Two-sided bounds on the ionization energies of AlBr

AlBr has a bond of 2.34 Å, with z pointing from Al to Br. Ĥ is the Coulomb Hamiltonian of 10 electrons (38 more are frozen) in 8 orbitals: 10σ² 11σ² 5π⁴ 12σ² of Hartree–Fock (RHF) in cc-pVTZ, and the span of their 3 most occupied MP2 natural virtuals. Its rounded integrals define a finite-basis problem, not the continuum one. Energies are in eV, with totals counted from E(RHF) = −2814.453 Eh. The Fock levels are 10σ −26.78 (95% on Br), 11σ −13.87 (63% on Br), 5π −11.30 (97% on Br), 12σ −8.95 (77% on Al), 6π 6.02 and 13σ 10.61. Percentages are uncertified weights of orbitals on atoms and, below, of vectors in excitations i → a of the RHF determinant (only the largest are listed).

ψ is the lowest of 328 ¹A₁ states (in C₂v). Bound the vertical ionization energies I₁ ≤ I₂ ≤ …, counted within each symmetry, to ²A₁ and ²B₂ states of AlBr⁺ in the same orbitals, with trial spaces of up to n + 1 holes and n particles (1h, 2h1p, …) and sharp floors under higher levels. Bounds are rounded outwards. Widths are taken from the printed bounds; other table entries, intermediate steps and diagnostics use unrounded values.

As exceptions, the intervals for I + ε and comparisons between bounds come from the printed numbers. In the tables, the Ritz value θ₁ is an upper bound, and so is rounded up.

A converged Temple bound fixes ψ's energy at −1.0316. Counted from there, Ritz values θ_j are upper bounds on I_j. Let W be the Gram matrix of their residuals, with W₁₁ = σ₁². Let β_m be level m + 1, rounded down after an untimed diagonalization and proved by a Cholesky factorization, so that I_(m+1) ≥ β_m. If θ_m < β_m, the eigenvalues of the m×m matrix θ_j δ_jk − W_jk/√((β_m − θ_j)(β_m − θ_k)) are lower bounds on I₁ to I_m (Lehmann; Temple for m = 1).

²A₁ has 616 states, beginning with 95% 12σ hole, 90% 11σ hole, 93% 5π 12σ → 6π and 90% 5π 12σ → 6π, and β₁ = 13.33, β₂ = 17.20 and β₃ = 17.53. The bare 12σ hole has θ = 8.945 + 1.032, and 23% of its variance is from 2h1p terms; its largest part is 28% 11σ 5π 12σ → 6π 13σ. At 2h1p, θ₁ = 9.568, θ₂ = 13.921, W₁₁ = 30.51, W₂₂ = 19.33 and |W₁₂| = 6.320. Temple gives I₁ ≥ 9.568 − 30.51/(13.33 − 9.568) ≈ 1.45. For m = 2 the diagonal is 9.568 − 30.51/7.632 = 5.57 and 13.921 − 19.33/3.279 = 8.03, and the coupling 6.320/√(7.632×3.279) = 1.26, so I₁ ≥ 5.03 and I₂ ≥ 8.55.
space | size | ms | θ₁ | σ₁ | I₁ ≥ (m = 1) | I₁ ≥ (m = 2) | I₁ ≥ (m = 3) | I₂ without β₁
1h | 3 | 2 | 9.98 | 6.33 | −1.98 | −2.56 | – | [4.44, 14.91]
2h1p | 26 | 2 | 9.57 | 5.52 | 1.45 | 5.03 | – | [8.55, 13.93]
3h2p | 129 | 3 | 8.73 | 1.52 | 8.22 | 8.45 | – | [12.53, 13.41]
4h3p | 334 | 8 | 8.71 | 1.15 | 8.41 | 8.54 | 8.55 | [13.18, 13.35]
5h4p | 528 | 22 | 8.6812 | 0.175 | 8.6745 | 8.6775 | 8.6777 | [13.3247, 13.3315]
6h5p | 602 | 27 | 8.6809 | 0.0809 | 8.6794 | 8.6801 | 8.6801 | [13.3302, 13.3312]
At 5h4p, m = 3 is 1.9 times as tight as Temple.

²B₂ has 588 states, beginning with 94% 5π hole, 83% 12σ² → 6π, 87% 5π 12σ → 13σ and 71% 11σ 12σ → 6π, and β₁ = 17.28, β₂ = 20.97 and β₃ = 21.33. The bare 5π hole has θ = 11.304 + 1.032, and 31% of its variance is from 2h1p terms; its largest part is 20% 11σ 5π² → 6π 13σ. At 2h1p, Temple gives I₁ ≥ 11.683 − 4.800²/(17.28 − 11.683) ≈ 7.56.
space | size | ms | θ₁ | σ₁ | I₁ ≥ (m = 1) | I₁ ≥ (m = 2) | I₁ ≥ (m = 3)
1h | 1 | 0.9 | 12.34 | 6.37 | 4.13 | – | –
2h1p | 20 | 2 | 11.69 | 4.80 | 7.56 | 8.47 | –
3h2p | 117 | 3 | 11.05 | 1.81 | 10.52 | 10.71 | –
4h3p | 320 | 9 | 10.995 | 0.693 | 10.918 | 10.946 | 10.947
5h4p | 506 | 20 | 10.9866 | 0.180 | 10.9813 | 10.9833 | 10.9834
6h5p | 578 | 28 | 10.9862 | 0.0366 | 10.9859 | 10.9860 | 10.9860
At 5h4p, m = 3 is 1.7 times as tight as Temple.

The best bounds, including those from β, compare with Koopmans' theorem (ε is the Fock level, as rounded) as follows, for the distinct tabulated levels enclosed to within 2 eV:
state | largest part | I | width/I | Koopmans' −ε | I + ε
1 ²A₁ | 95% 12σ hole | [8.6801, 8.6809] | 0.0092% | 8.95 | [−0.2699, −0.2691]
1 ²B₂ | 94% 5π hole | [10.9860, 10.9862] | 0.0018% | 11.30 | [−0.3140, −0.3138]
2 ²A₁ | 90% 11σ hole | [13.3302, 13.3312] | 0.0075% | 13.87 | [−0.5398, −0.5388]